Sobolev's inequality for an ellipsoidal well

A particle in three dimensions has H = −∇² − λv (ħ²/2m = 1), with v = s²/(s² + 1)⁴ and s² = x² − xy + 4y² + 2yz + 9z². Enclose the coupling λ* above which it binds.

Bounds are rounded outwards (lower ones down, upper ones up). Their gap and ratio come from the rounded numbers as printed.

Sobolev's inequality ∫|∇ψ|² ≥ 3(π/2)^(4/3)‖ψ‖₆² and Hölder's exclude binding while λ(∫v^(3/2))^(2/3) ≤ 3(π/2)^(4/3). The form s² has the matrix [[1, −1/2, 0], [−1/2, 4, 1], [0, 1, 9]], with determinant 131/4 and trace 14. As ∫s²v^(3/2) ds = 1/60, ∫v^(3/2) = 4π·(1/60)/√(131/4) = 2√131·π/1965, and λ* ≥ 3(29475π²/64)^(1/3) > 49.69.

For a trial function f(s), cut off far out, |∇s|² averages to a third of the trace. Here f = 1/√(s² + 1) has ∫s²f′² ds = 3π/16 and ∫s²vf² ds = 3π/256, so λ* ≤ (14/3)·(3π/16)/(3π/256) = 224/3 < 74.67.

So 49.69 ≤ λ* ≤ 74.67, a gap of 33% of the upper bound. The bounds' ratio is 1.50, of which a factor 1.46 is the arithmetic over the geometric mean of the matrix's eigenvalues.